Effective mass along ∇y from the ground state's density, in a centred rectangular lattice with plane group c2mm

In the infinite continuum, H = −∇² + (∇²√ρ)/√ρ has ground state √ρ, where

ρ = 1 − 0.35 C₁ − 0.5 C₂
C₁ = cos x cos y
C₂ = cos 2y

The coordinates are the phases of the reciprocal basis vectors, in which ∇² = ∂x² + 1.5∂y². For small k along ∇y the lowest band is φ|k|². Bound φ = m/m*, which is also a mean-field condensate's superfluid fraction at this density.

Bounds are rounded outwards (lower ones down, upper ones up). Percentages come from the printed numbers.

For periodic u, the state √ρ exp(iκ(y + u)) has energy κ²J, where J = ⟨ρ|∇(y + u)|²⟩ is a mean over the cell. The best u is exact to order κ², so φ = min J/1.5. Subdivision and a term-by-term estimate prove 0.15 ≤ ρ ≤ 1.54, so φ ≥ 0.15. By Cauchy–Schwarz, any conserved current also gives a lower bound. A uniform one gives φ ≥ 1/⟨1/ρ⟩ ≥ 0.75, and straight streamlines (Leggett) the mean of each line's harmonic mean, φ ≥ 0.76. At fixed y, ρ averages to 1 − 0.5 cos 2y, so the best u(y) gives the harmonic mean of that, φ ≤ 0.87.

Any u has a residual r = ∇·ρ∇(y + u), and correcting it would lower J by exactly ⟨r (−∇·ρ∇)⁻¹ r⟩. Replacing ρ there by its extremes puts the minimum between J − R/0.15 and J − R/1.54, where R = ⟨r (−∇²)⁻¹ r⟩. These five waves are needed, with −∇²f = tf:

wave | t | mean square
f₁ = cos x sin y | 2.5 | 1/4
f₂ = sin 2y | 6 | 1/2
f₃ = cos 2x sin 2y | 10 | 1/4
f₄ = cos x sin 3y | 14.5 | 1/4
f₅ = sin 4y | 24 | 1/2

∇y·∇C₁ = −1.5 f₁ and ∇y·∇C₂ = −3 f₂. So u = 0 has r = 0.525 f₁ + 1.5 f₂ and R = 0.525²×(1/4)/2.5 + 1.5²×(1/2)/6 ≈ 0.2151, giving 0.04 ≤ φ ≤ 0.91, which gains nothing from below. Next vary u in f₁ and f₂.

−∇·(C₁∇f₁) = (3/4) f₂ + (5/4) f₃
−∇·(C₂∇f₁) = (1/4) f₁ + (11/4) f₄
−∇·(C₁∇f₂) = (3/2) f₁ + (9/2) f₄
−∇·(C₂∇f₂) = 6 f₅

With coefficients c₁ and c₂, J = 1.5 − 0.2625 c₁ − 1.5 c₂ + 0.59375 c₁² − 0.2625 c₁c₂ + 3 c₂². Near its minimum, u = 0.28 f₁ + 0.26 f₂ has J ≈ 1.2667 and
r = −0.0035 f₁ + 0.0135 f₂ + 0.1225 f₃ + 0.7945 f₄ + 0.78 f₅.
Then R ≈ 0.02395 (its largest parts being 53% from f₅, 45% from f₄ and 1.6% from f₃), so 0.738 ≤ φ ≤ 0.835. The best u has the symmetry of ∇y·∇ρ, and all such waves up to a cutoff give:

symmetrized waves in u | J/1.5 ≤ | φ ≥ | φ ≤ | width/(1 − φ) | time
2 with t ≤ 6 | 0.845 | 0.736 | 0.835 | 54% | 0.7 ms
5 with t ≤ 14.5 | 0.836 | 0.753 | 0.828 | 41% | 0.5 ms
12 with t ≤ 38.5 | 0.821 | 0.808 | 0.820 | 6.6% | 0.7 ms
27 with t ≤ 86.5 | 0.8183 | 0.8161 | 0.8181 | 1.1% | 0.8 ms
60 with t ≤ 190.5 | 0.817707 | 0.817617 | 0.817698 | 0.044% | 1 ms
132 with t ≤ 412 | 0.8176822 | 0.8176800 | 0.8176820 | 0.0011% | 2 ms

So 1.2229693 ≤ m*/m ≤ 1.2229724. Second order in ρ − 1 gives 1 − 0.2151/1.5, which is provably too high, by about 21% of 1 − φ. Along ∇x, φ lies in [0.987, 0.988], so that direction is lighter.

Changing the modulation gives:

ρ | second order | certified φ
1 − 0.175 C₁ − 0.25 C₂ | 0.964 | [0.961, 0.962]
1 + 0.175 C₁ + 0.25 C₂ | 0.964 | [0.964, 0.965]
1 − 0.5 C₂ | 0.875 | [0.866, 0.867]
1 − 0.35 C₁ | 0.982 | [0.981, 0.982]